Which types of cubic operator raise the lower bound

Example 1: the radical CFO₂ (SMILES [O]C(=O)F), in the valence orbitals of 6-31G

The radical CFO₂ (SMILES [O]C(=O)F, with its heavy atoms numbered from the left). Its nuclei are fixed at these points, in Å:
O1 0 −1.043 −0.692
C 0 0 −0.055
O3 0 1.043 −0.692
F 0 0 1.268
We keep 23 electrons in 16 localized ROHF/6-31G valence orbitals of the doublet, freeze 8 core electrons and leave out everything beyond the span of the intrinsic atomic orbitals (built on a minimal ANO-RCC basis). Filled in Hartree–Fock: 1 = sp(O1), 2 = σ(O1–C), 3 = πx(O1–C), 4 = σ(O1–C–O3), 5 = σ(C–O3), 6 = πx(C–O3), 7 = σ(C–F), 8 = sp(O3), 9 = sp(F), 10 = px(F), 11 = py(F). Half filled: 12 = p(O1) + p(O3). Empty: 13 = σ*(O1–C), 14 = πx*(O1–C–O3), 15 = σ*(C–O3), 16 = σ*(C–F).

H is the Hamiltonian in these orbitals, defined by its integrals rounded to doubles, and E₀ is its lowest doublet energy, in this finite basis and not the continuum. Energies are in millihartree, measured from the Hartree–Fock energy, rounded to −286.81296 hartree. Hartree–Fock means the solution that our iterations reach, which need not be the lowest. Bounds are proved, rounding errors included, and other numbers are only computed. The bounds are rounded outwards, and the windows between them come from the printed numbers, as do percentages. A solve can stop short of its optimum, usually by under 0.1 millihartree, so two solves of the same program can differ slightly.

A lower bound L comes from a semidefinite program that writes H − L as a sum of squares, plus terms that vanish at this electron number and spin. The P, Q and G conditions supply the squares O†O in which O is a sum of terms a_p a_q (P), of terms a†_p a†_q (Q), or of terms a†_p a_q and a constant (G). The T2′ condition supplies (C + u)†(C + u) + (C + v)(C + v)†, whose three-body parts cancel. Here C is a sum of cubic terms a†_p a_q a_r, and u and v are sums of single annihilators. We take the state with S_z = S, and use the terms of T2′ that change S_z by ½. The dual program minimizes the energy over one- and two-electron density matrices that give the vanishing terms a zero mean and no allowed square a negative one. No real state need have these relaxed density matrices. A square's mean is a quadratic form in its coefficients, so each condition says that this form's matrix has no negative eigenvalue. To write it, we normal-order the terms with respect to Hartree–Fock, and count distinct products of spin-orbital operators as orthonormal.

An upper bound comes from a trial state, for which we try two or more choices of orbitals and starting point, suggested by a rough solve with T2′, and keep the most promising. Apart from the bound, we compute the state's second-order perturbation correction, from a random sample of its terms if there are too many to sum.

A selected-CI trial state of about 1 million determinants in natural orbitals gives E₀ ≤ −201.0, and second-order perturbation theory would lower its energy by less than 0.01. P, Q and G give E₀ ≥ −244.6, so the window between the bounds is 43.6 wide.

The whole T2′ matrix has rows for 16³ = 4096 index triples pqr. It gives E₀ ≥ −203.3, a window of 2.3. We now build it up by type, with u and v ranging over all orbitals. We sort the orbitals into classes: f = 1–11 (filled); h = 12 (half filled); e = 13–16 (empty). A pattern such as e†fe stands for the terms a†_p a_q a_r with p in e, one of q and r in f and the other in e. Each round tries adding each of several patterns, and keeps the one that gains most. We stop after 11 rounds, or sooner if we have 94% of the whole matrix's gain or fewer than three candidates.

Before trying a change, we find the lowest and the fifth-lowest eigenvalue of the enlarged T2′ matrix at the present relaxed density matrices, in thousandths. A negative eigenvalue is a violation, and any above −0.05 is shown as 0.

We consider the patterns with a class for every index. A round's candidates are those that hold under 45% of all triples and would add something, counting as one any that would add the same triples. If that makes 20 or more, we cut them down to those that would add at least 10% to our triples, or at least 2% of all triples. If there are more than twelve candidates, we make a quick estimate of the lowest eigenvalue with each, and try the seven with the lowest estimates, and four others at random.

Round 1. We try 11 of the 18 candidates.
pattern | new triples | lowest eigenvalue | fifth
f†ff | 1331 | −2.4 | −1.5
f†fh | 242 | 0 | 0
f†fe | 968 | −5.4 | −4.1
f†hh | 11 | 0 | 0
f†ee | 176 | −6.5 | −1.3
h†fh | 22 | 0 | 0
h†hh | 1 | 0 | 0
e†ff | 484 | −9.5 | −3.2
e†fe | 352 | −3.2 | −2.7
e†hh | 4 | 0 | 0
e†he | 32 | 0 | 0
Gains (here and below, from the unrounded bounds), largest first: f†fe 6.0, e†ff 2.8, f†ee 1.7, e†fe 1.6, f†ff 0.18, f†fh 0.00, f†hh 0.00, h†fh 0.00, h†hh 0.00, e†hh 0.00, e†he 0.00.
We add f†fe, which makes 968 triples and gives E₀ ≥ −238.6, a window of 37.6.

Round 2, with f†fe. We try 11 of the 17 candidates.
pattern | new triples | lowest eigenvalue | fifth
f†ff | 1331 | −5.0 | −2.0
f†fh | 242 | −2.8 | −1.4
f†he | 88 | −4.3 | −0.9
f†ee | 176 | −6.3 | −4.1
h†ff | 121 | −5.6 | −1.0
h†fe | 88 | −2.4 | −1.4
e†ff | 484 | −7.1 | −4.8
e†fh | 88 | −2.1 | −0.7
e†fe | 352 | −3.8 | −2.7
e†he | 32 | −1.7 | −0.6
e†ee | 64 | −4.9 | −3.6
Gains, largest first: e†ff 7.6, f†ee 4.8, e†ee 4.0, e†fe 3.4, f†he 3.3, f†ff 3.0, f†fh 2.0, h†ff 1.3, h†fe 1.3, e†fh 1.2, e†he 0.31.
We add e†ff, which makes 1452 triples and gives E₀ ≥ −231.0, a window of 30.0.

Round 3, with f†fe and e†ff. We try 11 of the 16 candidates.
pattern | new triples | lowest eigenvalue | fifth
f†ff | 1331 | −6.0 | −2.2
f†hh | 11 | −1.2 | −0.1
f†he | 88 | −6.0 | −1.0
h†ff | 121 | −9.6 | −1.5
h†fh | 22 | −3.5 | −0.4
h†he | 8 | −4.4 | −0.6
e†fh | 88 | −4.4 | −1.4
e†fe | 352 | −4.4 | −2.3
e†hh | 4 | −1.6 | 0
e†he | 32 | −2.3 | −0.9
e†ee | 64 | −5.3 | −4.1
Gains, largest first: f†he 4.1, f†ff 4.1, e†fe 4.0, e†ee 3.8, h†he 2.5, h†ff 2.2, e†fh 2.1, h†fh 1.3, e†hh 0.44, e†he 0.40, f†hh 0.24.
We add f†he, which makes 1540 triples and gives E₀ ≥ −226.9, a window of 25.9.

Round 4, with f†fe, e†ff and f†he. We try 11 of the 15 candidates.
pattern | new triples | lowest eigenvalue | fifth
f†ff | 1331 | −5.9 | −2.2
f†fh | 242 | −3.7 | −1.0
f†ee | 176 | −4.0 | −3.5
h†ff | 121 | −9.1 | −1.5
h†fe | 88 | −2.6 | −1.6
h†ee | 16 | −0.7 | −0.1
e†fh | 88 | −4.1 | −1.1
e†fe | 352 | −4.5 | −2.7
e†hh | 4 | −1.5 | 0
e†he | 32 | −6.4 | −1.1
e†ee | 64 | −4.4 | −3.4
Gains, largest first: f†ee 5.1, e†fe 4.2, f†ff 4.0, e†ee 2.5, h†ff 2.2, e†fh 1.4, f†fh 1.3, h†fe 1.3, e†he 0.49, e†hh 0.28, h†ee 0.13.
We add f†ee, which makes 1716 triples and gives E₀ ≥ −221.8, a window of 20.8.

Round 5, with f†fe, e†ff, f†he and f†ee. We try 11 of the 14 candidates.
pattern | new triples | lowest eigenvalue | fifth
f†ff | 1331 | −5.2 | −1.9
f†fh | 242 | −3.5 | −1.4
h†ff | 121 | −9.9 | −1.8
h†fh | 22 | −1.6 | −0.5
h†hh | 1 | −0.1 | 0
h†he | 8 | −3.0 | −1.0
h†ee | 16 | −1.8 | −0.6
e†fh | 88 | −3.4 | −0.9
e†fe | 352 | −3.9 | −2.4
e†he | 32 | −5.0 | −1.5
e†ee | 64 | −4.4 | −3.4
Gains, largest first: e†ee 4.1, e†fe 4.1, f†ff 3.3, h†ff 2.3, h†he 2.2, f†fh 1.6, e†fh 1.5, h†fh 1.2, h†ee 1.1, e†he 0.58, h†hh 0.01.
We add e†ee, which makes 1780 triples and gives E₀ ≥ −217.8, a window of 16.8.

Round 6, with f†fe, e†ff, f†he, f†ee and e†ee. We try 11 of the 13 candidates.
pattern | new triples | lowest eigenvalue | fifth
f†ff | 1331 | −4.2 | −1.4
f†fh | 242 | −2.1 | −1.1
h†ff | 121 | −8.1 | −1.5
h†fh | 22 | −2.3 | −0.5
h†fe | 88 | −2.8 | −2.2
h†hh | 1 | −0.1 | 0
h†ee | 16 | −1.6 | −0.5
e†fh | 88 | −2.3 | −0.6
e†fe | 352 | −2.9 | −1.4
e†hh | 4 | −0.2 | −0.1
e†he | 32 | −1.0 | −0.4
Gains, largest first: f†ff 3.0, e†fe 2.9, h†fe 2.0, h†ff 1.9, h†fh 1.4, e†fh 1.4, f†fh 1.3, h†ee 1.2, e†he 0.28, e†hh 0.09, h†hh 0.01.
We add f†ff, which makes 3111 triples and gives E₀ ≥ −214.7, a window of 13.7.

Round 7, with f†fe, e†ff, f†he, f†ee, e†ee and f†ff.
pattern | new triples | lowest eigenvalue | fifth
f†fh | 242 | −2.3 | −0.9
f†hh | 11 | −0.1 | 0
h†ff | 121 | −8.9 | −0.5
h†fh | 22 | −0.9 | −0.5
h†fe | 88 | −2.8 | −2.2
h†hh | 1 | 0 | 0
h†he | 8 | −1.0 | −0.1
h†ee | 16 | −1.4 | −0.5
e†fh | 88 | −3.2 | −0.6
e†fe | 352 | −3.6 | −1.9
e†hh | 4 | −0.2 | −0.1
e†he | 32 | −1.2 | −0.4
Gains, largest first: e†fe 3.2, h†ff 2.1, h†fe 2.0, f†fh 1.5, e†fh 1.5, h†ee 1.2, h†fh 1.0, h†he 0.77, e†he 0.27, e†hh 0.11, f†hh 0.05, h†hh 0.01.
We add e†fe, which makes 3463 triples and gives E₀ ≥ −211.5, a window of 10.5.

Round 8, with f†fe, e†ff, f†he, f†ee, e†ee, f†ff and e†fe.
pattern | new triples | lowest eigenvalue | fifth
f†fh | 242 | −2.0 | −1.1
f†hh | 11 | −0.1 | 0
h†ff | 121 | −6.1 | −0.3
h†fh | 22 | −0.2 | 0
h†fe | 88 | −2.6 | −1.8
h†hh | 1 | −0.1 | 0
h†he | 8 | −0.5 | 0
h†ee | 16 | −2.0 | −0.6
e†fh | 88 | −3.3 | −0.6
e†hh | 4 | −0.3 | 0
e†he | 32 | −1.2 | −0.5
Gains, largest first: f†fh 1.8, h†fe 1.7, h†ff 1.6, e†fh 1.3, h†ee 1.2, h†he 0.43, e†he 0.30, h†fh 0.14, e†hh 0.11, f†hh 0.05, h†hh 0.02.
We add f†fh, which makes 3705 triples and gives E₀ ≥ −209.7, a window of 8.7.

Round 9, with f†fe, e†ff, f†he, f†ee, e†ee, f†ff, e†fe and f†fh.
pattern | new triples | lowest eigenvalue | fifth
f†hh | 11 | −0.2 | −0.1
h†ff | 121 | −6.0 | −0.3
h†fh | 22 | −0.2 | −0.1
h†fe | 88 | −1.3 | −0.9
h†hh | 1 | −0.2 | 0
h†he | 8 | −0.6 | −0.1
h†ee | 16 | −1.5 | −0.5
e†fh | 88 | −3.3 | −0.4
e†hh | 4 | −0.3 | −0.1
e†he | 32 | −1.7 | −0.9
Gains, largest first: h†ff 1.5, e†fh 1.3, h†fe 1.2, h†ee 1.1, e†he 0.50, h†he 0.38, h†fh 0.18, e†hh 0.12, f†hh 0.09, h†hh 0.01.
We add h†ff, which makes 3826 triples and gives E₀ ≥ −208.2, a window of 7.2.

Round 10, with f†fe, e†ff, f†he, f†ee, e†ee, f†ff, e†fe, f†fh and h†ff.
pattern | new triples | lowest eigenvalue | fifth
f†hh | 11 | −0.2 | 0
h†fh | 22 | −0.2 | 0
h†fe | 88 | −1.3 | −1.0
h†hh | 1 | −0.2 | 0
h†he | 8 | −0.5 | 0
h†ee | 16 | −1.6 | −0.3
e†fh | 88 | −3.0 | −0.8
e†hh | 4 | −0.2 | 0
e†he | 32 | −1.2 | −0.5
Gains, largest first: e†fh 2.2, h†fe 1.1, h†ee 0.90, e†he 0.53, h†he 0.37, h†fh 0.15, f†hh 0.13, e†hh 0.12, h†hh 0.07.
We add e†fh, which makes 3914 triples and gives E₀ ≥ −205.9, a window of 4.9.

Round 11, with f†fe, e†ff, f†he, f†ee, e†ee, f†ff, e†fe, f†fh, h†ff and e†fh.
pattern | new triples | lowest eigenvalue | fifth
f†hh | 11 | −0.2 | 0
h†fh | 22 | −0.5 | −0.1
h†fe | 88 | −0.9 | −0.7
h†hh | 1 | 0 | 0
h†he | 8 | −0.5 | −0.1
h†ee | 16 | −0.6 | −0.2
e†hh | 4 | −0.4 | −0.1
e†he | 32 | −1.1 | −0.5
Gains, largest first: h†fe 0.97, e†he 0.53, h†ee 0.50, h†he 0.38, h†fh 0.26, e†hh 0.22, f†hh 0.05, h†hh 0.01.
We add h†fe, which makes 4002 triples and gives E₀ ≥ −205.0, a window of 4.0.

So 98% of the triples gain 39.6 of the possible 41.3, or 96%.

Example 2: dicarbon monoxide, in 6-31G

The definitions and methods carry over from above, with every symbol now referring to this example.

Dicarbon monoxide (C₂O, SMILES [C]=C=O, with its heavy atoms numbered from the left). Its nuclei are fixed at these points, in Å:
C1 0 0 1.389
C2 0 0 0.07
O 0 0 −1.094
We keep 14 electrons in 24 localized ROHF/6-31G orbitals of the triplet, and freeze 6 core electrons. Filled in Hartree–Fock: 1 = sp(C1), 2 = σ(C1–C2), 3 = σ(C2–O), 4 = πx(C2–O), 5 = πy(C2–O), 6 = sp(O). Half filled: 7 = px(C1) + px(C2) − px(O), 8 = py(C1) + py(C2) − py(O). Empty: 9 = σ*(C1–C2), 10 = πx*(C1–C2–O), 11 = πy*(C1–C2–O), 12 = σ*(C2–O). Outer (empty, and beyond the valence shells): 13–16 = s, px, py, pz on C1; 17–20 = s, px, py, pz on C2; 21–24 = s, px, py, pz on O.

H is the Hamiltonian in these orbitals, defined by its integrals rounded to doubles, and E₀ is its lowest triplet energy, in this finite basis and not the continuum. Energies are in millihartree, measured from the Hartree–Fock energy, rounded to −150.36590 hartree.

A selected-CI trial state of about 1 million determinants in localized orbitals gives E₀ ≤ −289.7, and second-order perturbation theory would lower its energy by 1.8. P, Q and G give E₀ ≥ −378.0, so the window between the bounds is 88.3 wide.

The whole T2′ matrix has rows for 24³ = 13824 index triples pqr. It gives E₀ ≥ −294.8, a window of 5.1. We now build it up by type, with u and v ranging over all orbitals. We sort the orbitals into classes: f = 1–6 (filled); h = 7, 8 (half filled); e = 9–24 (empty). A pattern such as e†fe stands for the terms a†_p a_q a_r with p in e, one of q and r in f and the other in e, and ∗ is any orbital. Each round tries adding each of several patterns, and keeps the one that gains most per new triple.

We consider the patterns with at most one ∗. A round's candidates are all those that would add something, counting as one any that would add the same triples. If that makes 20 or more, we cut them down to those that would add at least 10% to our triples. If there are more than twelve candidates, we make a quick estimate of the lowest eigenvalue with each, and try the seven with the lowest ratio of that to (new triples)^0.6, and four others at random.

Round 1. We try 11 of the 33 candidates.
pattern | new triples | lowest eigenvalue | fifth
f†f∗ | 1512 | −10.1 | −6.9
f†hh | 24 | 0 | 0
f†h∗ | 552 | −4.6 | −1.1
f†ee | 1536 | −7.5 | −0.8
f†e∗ | 3072 | −18.7 | −11.3
h†f∗ | 504 | −3.5 | −1.3
h†he | 128 | 0 | 0
h†h∗ | 184 | 0 | 0
e†ff | 576 | −4.2 | −0.4
e†f∗ | 4032 | −15.8 | −7.5
∗†ff | 864 | −8.1 | −2.9
Gains (here and below, from the unrounded bounds), largest first: e†f∗ 17.0, f†e∗ 14.2, f†f∗ 5.7, ∗†ff 3.9, f†ee 1.6, e†ff 1.1, f†h∗ 0.05, h†f∗ 0.04, f†hh 0.00, h†he 0.00, h†h∗ 0.00.
We add f†e∗, which makes 3072 triples and gives E₀ ≥ −363.7, a window of 74.0.

Round 2, with f†e∗. We try 11 of the 18 candidates.
pattern | new triples | lowest eigenvalue | fifth
f†f∗ | 360 | −15.3 | −12.4
h†fe | 384 | −9.8 | −4.3
h†f∗ | 504 | −16.4 | −8.3
h†ee | 512 | −15.8 | −4.8
h†e∗ | 1024 | −22.0 | −12.4
e†ff | 576 | −4.7 | −2.5
e†fh | 384 | −8.0 | −3.1
e†h∗ | 1472 | −12.1 | −8.9
∗†ff | 864 | −12.2 | −8.1
∗†fh | 576 | −15.6 | −14.0
∗†fe | 3456 | −16.2 | −8.1
Gains, largest first: ∗†fe 21.1, h†e∗ 18.2, ∗†fh 11.1, h†ee 10.9, ∗†ff 10.9, e†h∗ 10.2, f†f∗ 9.2, h†f∗ 8.7, e†ff 4.6, h†fe 4.4, e†fh 2.7.
We add f†f∗, which makes 3432 triples and gives E₀ ≥ −354.6, a window of 64.9.

Round 3, with f†e∗ and f†f∗. We try 11 of the 17 candidates.
pattern | new triples | lowest eigenvalue | fifth
h†fe | 384 | −6.7 | −3.1
h†f∗ | 504 | −9.7 | −6.4
h†ee | 512 | −15.8 | −4.2
h†e∗ | 1024 | −18.0 | −11.3
e†ff | 576 | −3.5 | −2.2
e†fh | 384 | −6.2 | −2.7
e†h∗ | 1472 | −13.2 | −7.8
e†ee | 4096 | −5.5 | −3.9
∗†fh | 432 | −7.4 | −5.8
∗†fe | 3456 | −12.3 | −7.6
∗†ee | 4608 | −16.9 | −5.7
Gains, largest first: ∗†ee 21.9, ∗†fe 21.7, h†e∗ 19.9, e†h∗ 14.2, h†ee 12.4, e†ee 10.3, h†f∗ 7.2, ∗†fh 6.4, e†ff 4.9, h†fe 4.4, e†fh 3.7.
We add h†ee, which makes 3944 triples and gives E₀ ≥ −342.2, a window of 52.5.

Round 4, with f†e∗, f†f∗ and h†ee. We try 11 of the 13 candidates.
pattern | new triples | lowest eigenvalue | fifth
h†f∗ | 504 | −8.9 | −4.7
h†e∗ | 512 | −8.3 | −6.4
e†ff | 576 | −3.3 | −2.4
e†f∗ | 4032 | −12.1 | −6.5
e†he | 1024 | −5.3 | −4.4
e†h∗ | 1472 | −10.7 | −5.8
e†e∗ | 8192 | −10.4 | −8.4
∗†ff | 648 | −4.0 | −3.7
∗†fh | 432 | −5.5 | −2.9
∗†fe | 3456 | −9.3 | −5.5
∗†he | 1152 | −10.0 | −6.3
Gains, largest first: e†e∗ 25.6, e†f∗ 24.5, ∗†fe 15.7, e†h∗ 9.9, ∗†he 8.0, h†e∗ 7.6, h†f∗ 6.3, ∗†ff 5.6, e†he 5.0, e†ff 4.5, ∗†fh 3.9.
We add h†e∗, which makes 4456 triples and gives E₀ ≥ −334.6, a window of 44.9.

Round 5, with f†e∗, f†f∗, h†ee and h†e∗. We try 11 of the 18 candidates.
pattern | new triples | lowest eigenvalue | fifth
f†hh | 24 | −11.2 | −1.2
h†ff | 72 | −1.8 | −0.6
h†fh | 48 | −2.2 | −0.7
h†hh | 8 | −1.3 | −0.5
h†h∗ | 56 | −2.2 | −1.5
e†fh | 384 | −4.1 | −1.4
e†fe | 3072 | −4.7 | −3.4
e†hh | 64 | −3.4 | −0.4
e†h∗ | 1472 | −7.6 | −5.4
∗†ff | 648 | −4.2 | −3.3
∗†hh | 96 | −11.6 | −3.5
Gains, largest first: e†fe 10.9, e†h∗ 8.0, ∗†ff 6.3, ∗†hh 3.7, f†hh 2.7, e†fh 2.0, h†h∗ 1.5, h†fh 1.2, e†hh 0.85, h†ff 0.61, h†hh 0.31.
We add f†hh, which makes 4480 triples and gives E₀ ≥ −331.9, a window of 42.2.

Round 6, with f†e∗, f†f∗, h†ee, h†e∗ and f†hh. We try 11 of the 17 candidates.
pattern | new triples | lowest eigenvalue | fifth
h†ff | 72 | −1.7 | −0.3
h†fh | 48 | −2.3 | −0.7
h†f∗ | 120 | −2.4 | −1.3
h†hh | 8 | −1.8 | −0.8
h†h∗ | 56 | −2.3 | −1.5
e†ff | 576 | −3.3 | −2.4
e†hh | 64 | −3.1 | −0.3
e†he | 1024 | −4.1 | −3.2
e†h∗ | 1472 | −7.2 | −5.3
e†ee | 4096 | −4.4 | −3.1
∗†hh | 72 | −3.5 | −1.5
Gains, largest first: e†ee 9.9, e†h∗ 7.9, e†ff 4.9, e†he 4.3, h†f∗ 1.7, h†h∗ 1.4, h†fh 1.1, ∗†hh 0.94, e†hh 0.68, h†ff 0.48, h†hh 0.32.
We add h†hh, which makes 4488 triples and gives E₀ ≥ −331.6, a window of 41.9.

Round 7, with f†e∗, f†f∗, h†ee, h†e∗, f†hh and h†hh. We try 11 of the 14 candidates.
pattern | new triples | lowest eigenvalue | fifth
h†ff | 72 | −1.7 | −0.4
h†fh | 48 | −2.7 | −0.8
h†f∗ | 120 | −2.7 | −1.2
e†ff | 576 | −3.3 | −2.4
e†fh | 384 | −3.8 | −1.1
e†fe | 3072 | −4.5 | −3.1
e†hh | 64 | −2.8 | −0.4
e†ee | 4096 | −4.3 | −3.3
e†e∗ | 8192 | −7.5 | −6.9
∗†ff | 648 | −4.6 | −3.3
∗†fh | 432 | −3.9 | −1.8
Gains, largest first: e†e∗ 24.5, e†fe 10.7, e†ee 10.0, ∗†ff 6.3, e†ff 5.0, ∗†fh 2.9, e†fh 1.8, h†f∗ 1.6, h†fh 1.1, e†hh 0.64, h†ff 0.48.
We add h†fh, which makes 4536 triples and gives E₀ ≥ −330.5, a window of 40.8.

Round 8, with f†e∗, f†f∗, h†ee, h†e∗, f†hh, h†hh and h†fh.
pattern | new triples | lowest eigenvalue | fifth
h†ff | 72 | −1.6 | −0.3
e†ff | 576 | −3.0 | −2.2
e†fh | 384 | −3.5 | −1.4
e†fe | 3072 | −5.6 | −3.1
e†f∗ | 4032 | −9.8 | −5.6
e†hh | 64 | −2.7 | −0.3
e†he | 1024 | −3.9 | −3.1
e†h∗ | 1472 | −6.7 | −4.6
e†ee | 4096 | −4.3 | −3.2
e†e∗ | 8192 | −8.0 | −6.5
∗†ff | 648 | −4.3 | −3.2
Gains, largest first: e†e∗ 24.0, e†f∗ 22.9, e†fe 10.2, e†ee 10.1, e†h∗ 8.0, ∗†ff 6.2, e†ff 4.9, e†he 4.2, e†fh 1.8, e†hh 0.69, h†ff 0.50.
We add e†hh, which makes 4600 triples and gives E₀ ≥ −329.8, a window of 40.1.

Round 9, with f†e∗, f†f∗, h†ee, h†e∗, f†hh, h†hh, h†fh and e†hh.
pattern | new triples | lowest eigenvalue | fifth
h†ff | 72 | −1.7 | −0.4
e†ff | 576 | −3.5 | −2.2
e†fh | 384 | −4.1 | −1.4
e†fe | 3072 | −5.0 | −3.0
e†f∗ | 4032 | −10.4 | −5.2
e†he | 1024 | −3.3 | −3.0
e†h∗ | 1408 | −5.1 | −3.7
e†ee | 4096 | −4.0 | −3.1
e†e∗ | 8192 | −7.4 | −6.3
∗†ff | 648 | −4.6 | −3.2
Gains, largest first: e†f∗ 24.1, e†e∗ 23.8, e†fe 10.4, e†ee 10.2, e†h∗ 7.3, ∗†ff 6.7, e†ff 5.3, e†he 4.4, e†fh 2.1, h†ff 0.62.
We add ∗†ff, which makes 5248 triples and gives E₀ ≥ −323.1, a window of 33.4.

Round 10, with f†e∗, f†f∗, h†ee, h†e∗, f†hh, h†hh, h†fh, e†hh and ∗†ff.
pattern | new triples | lowest eigenvalue | fifth
e†fh | 384 | −6.3 | −2.2
e†fe | 3072 | −4.0 | −2.9
e†f∗ | 3456 | −8.5 | −4.3
e†he | 1024 | −2.7 | −2.1
e†h∗ | 1408 | −6.5 | −3.3
e†ee | 4096 | −3.3 | −3.0
e†e∗ | 8192 | −6.2 | −5.3
Gains, largest first: e†e∗ 21.6, e†f∗ 20.5, e†h∗ 11.8, e†fe 10.4, e†ee 10.1, e†fh 7.6, e†he 3.8.
We add e†fh, which makes 5632 triples and gives E₀ ≥ −315.5, a window of 25.8.

Round 11, with f†e∗, f†f∗, h†ee, h†e∗, f†hh, h†hh, h†fh, e†hh, ∗†ff and e†fh.
pattern | new triples | lowest eigenvalue | fifth
e†fe | 3072 | −4.0 | −3.1
e†he | 1024 | −2.3 | −1.6
e†ee | 4096 | −3.6 | −3.1
e†e∗ | 8192 | −5.2 | −5.1
Gains, largest first: e†e∗ 20.7, e†fe 12.9, e†ee 9.3, e†he 4.2.
We add e†fe, which makes 8704 triples and gives E₀ ≥ −302.6, a window of 12.9.

So 63% of the triples gain 75.4 of the possible 83.2, or 91%.